Two proposed lower bounds for three attracting masses, 3, 3 and 5

In the 3D continuum (ħ = 1), three particles with masses 3, 3 and 5 have
H = p₁²/6 + p₂²/6 + p₃²/10 − 5/r₁₂ − 3/r₁₃ − 1/r₂₃.
E is the bottom of the spectrum at zero total momentum, with no exchange symmetry imposed.
Test these claims.
(a) With reduced masses 3/2, 15/8 and 15/8, no pair can lie below its own ground state, so E ≥ −75/4 − 135/16 − 15/16.
(b) Replace each −g/r by its tangent in r², −3g/(2d) + gr²/(2d³), with g/d³ = 7mᵢmⱼ. All six modes then have frequency √77, so E ≥ 3√77 − 1.5·(1575^(1/3) + 945^(1/3) + 105^(1/3)).

Final and intermediate bounds are rounded outwards (lower ones down, upper ones up) unless marked otherwise, with their coefficients rounded in the safe direction. The gap comes from the printed bounds.

1. A trial state. Any state's mean energy bounds E from above. Put r₁₂ = x + y, r₁₃ = x + z, r₂₃ = y + z, with volume r₁₂r₁₃r₂₃ dx dy dz. For the weight exp(−αx − βy − γz), let Π = αβγ. In units of 1/Π³, the overlap (the integral of 1) is 2(α + β + γ)(αβ + αγ + βγ) − 4Π, and the integral of 1/r₁₂ is 2α²β² + (α + β + γ)Π. By parts, ψ = e^(−F) has ⟨p²⟩ = ⟨∇²F⟩/2. Take ψ = exp(−2r₁₂ − 3r₁₃/2 − r₂₃).
ψ² has (α, β, γ) = (7, 6, 5), Π = 210 and overlap 2·18·107 − 4·210 = 3012. 1/r₁₂ gives 2·42² + 3780 = 7308, 1/r₁₃ gives 2·35² + 3780 = 6230 and 1/r₂₃ gives 2·30² + 3780 = 5580.
Then p₁² gives 2·7308 + (3/2)·6230 = 23961, p₂² gives 2·7308 + 5580 = 20196 and p₃² gives (3/2)·6230 + 5580 = 14925. The kinetic energy is (1/6)·23961 + (1/6)·20196 + 0.1·14925 = 8852 and the net attraction is 5·7308 + 3·6230 + 5580 = 60810.
Multiplying the exponents by λ gives ⟨H⟩ ≤ 2.9390λ² − 20.189λ. At λ ≈ 3.435, E ≤ −20.189²/(4·2.9390) ≤ −34.67.

2. A bound that holds. Each of these momenta is conjugate to its pair's separation, and is squared using p₁ + p₂ + p₃ = 0:
k₁₂ = 0.4p₁ − 0.6p₂, k₁₂² = 0.4p₁² + 0.6p₂² − 0.24p₃²
k₁₃ = p₁/3 − 2p₃/3, k₁₃² = p₁²/3 − 2p₂²/9 + 2p₃²/3
k₂₃ = p₂/2 − p₃/2, k₂₃² = −p₁²/4 + p₂²/2 + p₃²/2
The kinetic energy is at least 80k₁₂²/273 + 21k₁₃²/104 + k₂₃²/14, term by term:
p₁²: 0.4·(80/273) + (1/3)(21/104) − (1/4)(1/14) = 1/6
p₂²: 0.6·(80/273) − (2/9)(21/104) + (1/2)(1/14) = 1/6
p₃²: −0.24·(80/273) + (2/3)(21/104) + (1/2)(1/14) = 0.1
As ak² − g/r ≥ −g²/(4a), E ≥ −(25/(80/273) + 9/(21/104) + 1/(1/14))/4 = −16115/448 ≥ −35.98.

3. The claims.
(a) comes to −28.13 (rounded down), and is false: the trial state lies at least 6.54 below it. At zero total momentum the pairs' kinetic energies add up to the total only with the weights (mᵢ + mⱼ)/11, which are 6/11, 8/11 and 8/11.
(b) comes to −12.93 (rounded down), and is false: the trial state lies at least 21.74 below it. −1/r is concave in r², so its tangents lie above it, and the number is an upper bound.

Result: −35.98 ≤ E ≤ −34.67. The gap is 3.8% of the trial state's total binding, 34.67.